⁸²Ge in the f5/2–p3/2–p1/2–g9/2 shell model with a Gaussian force

⁸²Ge is modelled as four protons outside an inert ⁷⁸Ni core, in the finite basis of the orbits 0f5/2, 1p3/2, 1p1/2 and 0g9/2 at ε = 0, 1.1, 2.5 and 4 MeV. They interact only through the force v exp(−r₁₂²/b²), for oscillator orbitals of length b, with v = −30 MeV in spin singlets and 0 MeV in triplets. Bound the ground-state energy E, the lowest of 701 levels.

Bounds are rounded outwards (lower ones down, upper ones up). Gaps come from the printed numbers, and each set of other percentages is rounded to sum to 100%, counting any unlisted rest.

Some diagonal elements of the interaction V, in MeV:
f5/2–f5/2, J = 0, 2, 4: −1.48, −0.60, −0.25
f5/2–p3/2, J = 1…4: 0, −0.20, −0.13, −0.82
f5/2–p1/2, J = 2, 3: −0.71, −0.10
p3/2–p3/2, J = 0, 2: −1.84, −0.58
p3/2–p1/2, J = 1, 2: 0, −1.17
p1/2–p1/2, J = 0: −0.92
Between J = 0 pairs in f5/2, p3/2, p1/2, g9/2, V ≈ [−1.48, −0.57, −0.40, −1.39; −0.57, −1.84, −1.30, −0.69; −0.40, −1.30, −0.92, −0.49; −1.39, −0.69, −0.49, −1.67].

Average over all determinants of (f5/2)⁴. Pair counts times means of the unrounded V are 6·(−0.450) for f5/2–f5/2. With Σε = 0, this centroid gives E ≤ −2.70.

H is the sum over 6 pairs of V + (ε₁ + ε₂)/3, whose lowest eigenvalues are at least −2.953 (J = 0⁺), −1.350 (J = 2⁺), −1.011 (J = 0⁺) and −0.648 (J = 4⁺). So E ≥ 6·(−2.953) ≥ −17.72. By Yang's bound one pair state holds at most 4·20/(2·22) = 20/11 pairs, so filling the multiplets gives E ≥ (20/11)·(−2.953) + (46/11)·(−1.350) ≥ −11.02.

Minimizing ⟨H⟩ over two-body density matrices that obey necessary conditions gives a lower bound. Coupled to good angular momentum, the matrix has 65 entries. D, Q and G require ⟨O†O⟩ ≥ 0 for O = aa, a†a† and a†a, and T1 and T2 require ⟨O†O + OO†⟩ ≥ 0 for a†a†a† and a†a†a, in blocks labelled by the rank and parity of O. Where a row's optimum clearly violates a block not yet imposed, one is named.
conditions | blocks, largest size | E ≥ | gap | violated eigenvalue | time
D | 13, 6 | −17.714 | 594% | G(1⁺): −0.65 | 20 ms
DQ | 26, 6 | −17.714 | 594% | G(1⁺): −0.65 | 40 ms
DG | 29, 9 | −4.961 | 4.5% | T2(1/2⁻): −0.041 | 70 ms
DQG | 42, 9 | −4.961 | 4.5% | T2(1/2⁻): −0.041 | 80 ms
+T1 | 63, 16 | −4.961 | 4.5% | T2(1/2⁻): −0.041 | 0.2 s
+T2 | 88, 50 | −4.883 | 0.88% | – | 0.9 s
From above, Hartree–Fock (90 ms) gives −3.170, seniority 0 (9 states, 5 ms) gives −4.838 and diagonalization in the better parity sector (365 states, 20 ms) gives −4.864. So −4.883 ≤ E ≤ −4.864 MeV, with the lower bound from the +T2 row, whose own certificate isn't printed. Gaps to that upper bound are shares of 2.164 MeV, the trial state's gain below the centroid.

In the trial state, the DQG certificate's squares make up its gap of 0.097 MeV (D 74%, G 26%). Of its 16 G blocks, these matter most. Listed, from unrounded values, are the lowest eigenvalue at the DQ optimum, the MeV lost if the block is dropped, its squares' value in the trial state, and the main transitions in its leading square.
block | eigenvalue | loss | value | transitions
(1⁺) | −0.65 | 2.2 | 0.004 | 86% g9/2→g9/2, 8% p3/2→p3/2
(3⁺) | −0.65 | 0.30 | 0.01 | 92% g9/2→g9/2, 7% f5/2→f5/2
(2⁻) | −0.22 | 0.11 | 0.003 | 97% g9/2→f5/2
(4⁻) | −0.23 | 0.017 | 0.003 | 37% g9/2→f5/2, 29% g9/2→p3/2, 25% g9/2→p1/2
(3⁻) | −0.23 | 0.011 | 0.002 | 59% g9/2→f5/2, 37% g9/2→p3/2

The orbits' occupations (uncertified), and the number of pairs in the fullest J = 0 state, with I the total spin:
optimum | f5/2 | p3/2 | p1/2 | g9/2 | pairs | ⟨I²⟩
DQ | 1.74 | 1.30 | 0.41 | 0.55 | 6.00 | −67.9
DQG | 2.94 | 0.80 | 0.12 | 0.14 | 1.58 | 0.0
+T1 | 2.94 | 0.80 | 0.12 | 0.14 | 1.58 | 0.0
+T2 | 3.03 | 0.72 | 0.11 | 0.14 | 1.56 | 0.1
Hartree–Fock | 3.97 | 0.02 | 0.01 | 0 | 0.66 | 5.1
seniority 0 | 3.06 | 0.69 | 0.11 | 0.14 | 1.58 | 0
diagonalization | 3.07 | 0.68 | 0.11 | 0.13 | 1.57 | 0

The lowest level of each of these spins, with the same H, has these two lower bounds and upper bound:
I | DQG | +T2 | E ≤
0 | −4.97 | −4.88 | −4.86
2 | −4.79 | −4.63 | −3.51
4 | −4.27 | −3.96 | −3.02
6 | −3.29 | −2.81 | −1.80
8 | −1.78 | −1.17 | 0.82
10 | 0.24 | 0.97 | 1.50
Above the I = 0 level, I = 2 lies at 0.23 to 1.37, I = 4 lies at 0.90 to 1.86 and I = 6 lies at 2.05 to 3.08 MeV, and I = 8 and 10 lie above it too.